Weighted clusters for the spin-1/2 Heisenberg model on a modulated honeycomb lattice, J = (0.2, 0.5, 1, −1)

Spins 1/2 sit on an infinite honeycomb lattice with a periodic pattern of couplings. Its 2D cell has four sites (A1, A2, B1, B2), and B1(−1,0) is B1 shifted by (−1,0) cells. Each cell's six bonds form four symmetry classes:
class 1, J₁ = 0.2: A1–A2 (making dimers)
class 2, J₂ = 0.5: A1–B1(−1,0), A2–B2 (making dimers)
class 3, J₃ = 1: A1–B1, A2–B2(−1,0) (making dimers)
class 4, J₄ = −1: B1–B2(0,−1) (making dimers)
H = Σ J Sᵢ·Sⱼ counts each bond once, with ħ = 1. Bound the ground-state energy per site, e.

Bounds are rounded outwards (lower ones down, upper ones up). Unless stated otherwise, gaps and percentages come from the printed numbers.

Let c₁, c₂, c₃, c₄ be the means of ⟨S·S⟩ over each class. Then e = 0.05 c₁ + 0.25 c₂ + 0.5 c₃ − 0.25 c₄. Adding angular momenta shows c₃ ≥ −3/4 on a bond, −c₄ ≥ −1/4 on a bond, c₁ + c₃ ≥ −1 on a two-arm star (A1, A2, B1) and c₂ + c₃ ≥ −1 on a two-arm star (A1, B1, B1(−1,0)). Multiplying by 0.2, 0.25, 0.05 and 0.25 and summing gives e ≥ −0.5125.

Any state bounds e from above. These repeat a unit along the given cell vectors, perhaps with commuting or disjoint gates on top, so that interval arithmetic can evaluate them on the infinite lattice.
optimized unit | repeated by | e ≤
eight unentangled spins | (1,0) (0,2) | −0.2625 + 10⁻⁶
eight spins with 12 commuting gates exp(−iθSᶻSᶻ), one a bond, in local axes | (1,0) (0,2) | −0.3805
one 16-site cluster | (4,0) (0,1) | −0.4044
one 16-site cluster joined by two 4-site gates | (4,0) (0,1) | −0.4073

For Anderson's cluster bound, spread one cell's total couplings, 0.2 for c₁, 1 for c₂, 2 for c₃ and −1 for c₄, over the matching terms in a cluster, to make an operator W. Averaged over its symmetry copies, ⟨W⟩ = 4e in the ground state, so e ≥ λ/4 for its lowest eigenvalue λ. The weights can be tuned, and other terms added with weights that cancel over equivalent places, since neither changes that average. These are five of 46 clusters tried with tuned weights, each the best trade-off of bound and simplicity in its size range, except IV, picked as a weaker contrast:
I, a class-2 bond with its four neighbours and one further site: A1, B1(−1,0), A1(−1,0), B1, A2, B2(−1,−1), A2(−1,0)
II, B1 with its three neighbours and five further sites: B1, B2(0,−1), A1, A1(1,0), A2(0,−1), A2(1,−1), B1(−1,0), A2, B2(−1,−1)
III, B1 with its three neighbours and seven further sites: B1, B2(0,−1), A1, A1(1,0), A2(0,−1), A2(1,−1), B1(−1,0), B1(1,0), A2, B2(−1,−1), B2(1,−1)
IV, a class-1 bond with its four neighbours and six further sites: A1, A2, B1, B2(−1,0), B2, B1(−1,0), A1(−1,0), A2(1,0), A1(1,0), A2(−1,0), B1(0,1), B2(−1,−1)
V, B1 with its three neighbours and nine further sites: B1, B2(0,−1), A1, A1(1,0), A2(0,−1), A2(1,−1), B1(−1,0), B1(1,0), A2, A2(1,0), B2(−1,−1), B2(1,−1), A1(−1,0)

The table has certified lower bounds on e, with the number of free weights in brackets. The gap is from a row's best bound to the best trial state's energy, relative to that energy's magnitude, 0.4073.
cluster | sites | bonds by class | equal weights | tuned weights | added pair terms | added four-site terms | gap | seconds
I | 7 | 2+1+2+1 | −0.4374 | −0.4344 (2) | −0.4339 (4) | none free | 6.5% | <0.1
II | 9 | 1+3+3+2 | −0.4469 | −0.4289 (5) | −0.4272 (12) | −0.4269 (48) | 4.8% | 2
III | 11 | 1+4+4+3 | −0.4304 | −0.4188 (8) | −0.4172 (26) | not run | 2.4% | 1
IV | 12 | 3+4+4+2 | −0.4398 | −0.4323 (3) | −0.4321 (6) | not run | 6.1% | 0.4
V | 13 | 2+4+5+3 | −0.4260 | −0.4163 (10) | −0.4142 (40) | not run | 1.7% | 8
On V, tuned weights close 52% of the gap from −0.4260 and added pair terms 11%. The 11 sites of III beat the 12 of IV by 0.0149.

Number the sites of V from 1 to 13. Each row's terms share its weight evenly.
for | terms | equal weight | mean in a ground state of that W | tuned weight
c₁ | 3–9 | 0.1 | −0.199 | 0.17
c₁ | 4–10 | 0.1 | −0.192 | 0.03
c₂ | 1–4 | 0.25 | −0.201 | 0.38
c₂ | 2–5 | 0.25 | −0.193 | 0.16
c₂ | 3–7 | 0.25 | −0.172 | 0.36
c₂ | 6–12 | 0.25 | −0.365 | 0.1
c₃ | 1–3 | 0.4 | −0.623 | 1.13
c₃ | 2–6 | 0.4 | −0.573 | 0.44
c₃ | 4–8 | 0.4 | −0.635 | 0.19
c₃ | 5–11 | 0.4 | −0.682 | 0.09
c₃ | 7–13 | 0.4 | −0.691 | 0.15
c₄ | 1–2 | −1/3 | 0.148 | −0.84
c₄ | 7–11 | −1/3 | 0.126 | −0.11
c₄ | 8–12 | −1/3 | 0.177 | −0.05
Equal weights let c₃ be −0.691 on 7–13 but −0.573 on the equivalent 2–6. Tuning gives these two terms the weights 0.15 and 0.44, and both means become −0.649 in a mixture of the tuned W's lowest states. For total Sᶻ = 1/2, 3/2, 5/2, 7/2, 9/2, W's lowest levels are −1.6652, −1.6652, −1.5771, −1.4540, −1.2195, and no other sector goes below the least of them. With these rounded weights, interval Cholesky factorization proves W ≥ −1.6653, so e ≥ −0.4164. The table's −0.4163 comes from a separate certificate, with the weights tuned to seven decimals.

That optimum still tells apart operators that the lattice makes equivalent. Added terms equalize the sets (a), (b) and (c) in turn, each the best of up to four tried, using six of the 30 further free weights.
set | added terms | mean just before its turn | weight
(a) | S·S on 1–10 | 0.069 | −0.045
(a) | S·S on 7–9 | 0.130 | 0.045
(b) | S·S on 1–6 | −0.176 | 0.043
(b) | S·S on 2–3 | −0.173 | 0.07
(b) | S·S on 4–12 | −0.157 | 0.084
(b) | S·S on 5–7 | −0.169 | −0.05
(b) | S·S on 11–13 | −0.196 | −0.147
(c) | S·S on 2–9 | 0.095 | −0.014
(c) | S·S on 10–12 | 0.238 | 0.014
The 14 earlier weights are now 0.168, 0.032, 0.39, 0.144, 0.378, 0.088, 1.137, 0.419, 0.213, 0.085, 0.146, −0.622, −0.423, 0.045. With this rounding, W ≥ −1.6599, so e ≥ −0.4150, a gain of 0.0014. With unrounded weights, the three steps bring 30%, 41% and 30% of the gain (101% in all, owing to rounding). The table's −0.4142 comes from a separate certificate, with all 40 free weights tuned to seven decimals.

The best lower bound is the table's entry for V with added pair terms, whose certificate isn't printed. So −0.4142 ≤ e ≤ −0.4073, which is 0.1448 to 0.1517 below the unentangled state's −0.2625. Quantum Monte Carlo on 960 sites at temperature 1/40 gives an uncertified −0.4096 ± 0.0001, 67% of the way from the lower bound to the upper.
uncertified mean | optimum of cluster V | best trial state | difference × coefficient in e
c₁ | −0.0993 | 0.0000 | 0.0050
c₂ | −0.1773 | −0.1194 | 0.0145
c₃ | −0.6578 | −0.6884 | −0.0153
c₄ | 0.1440 | 0.1330 | 0.0028
The last column adds up to 0.0070, which differs from cluster V's gap of 0.0069 owing to rounding.

Retuning cluster V, without added terms, at other values of J₄ gives these bounds, beside its uncertified means:
J₄ | e ≥ | c₁ | c₂ | c₃ | c₄
−1.75 | −0.4485 | −0.16 | −0.21 | −0.61 | 0.19
−1.5 | −0.4370 | −0.16 | −0.20 | −0.62 | 0.18
−1.25 | −0.4262 | −0.15 | −0.20 | −0.64 | 0.17
−0.75 | −0.4077 | −0.12 | −0.18 | −0.66 | 0.13
−0.5 | −0.4005 | −0.11 | −0.17 | −0.68 | 0.10
0 | −0.3929 | −0.07 | −0.16 | −0.70 | 0.001
Used as a trial state at another J₄, the original ground state has energy e + (0.25 c₄)(J₄ + 1), which can't be below that row's bound. Since e ≤ −0.4073, J₄ = 0 gives c₄ ≥ (−0.3929 + 0.4073)/0.25 ≥ 0.057 and J₄ = −1.75 gives c₄ ≤ (−0.4485 + 0.4073)/(−0.1875) ≤ 0.220.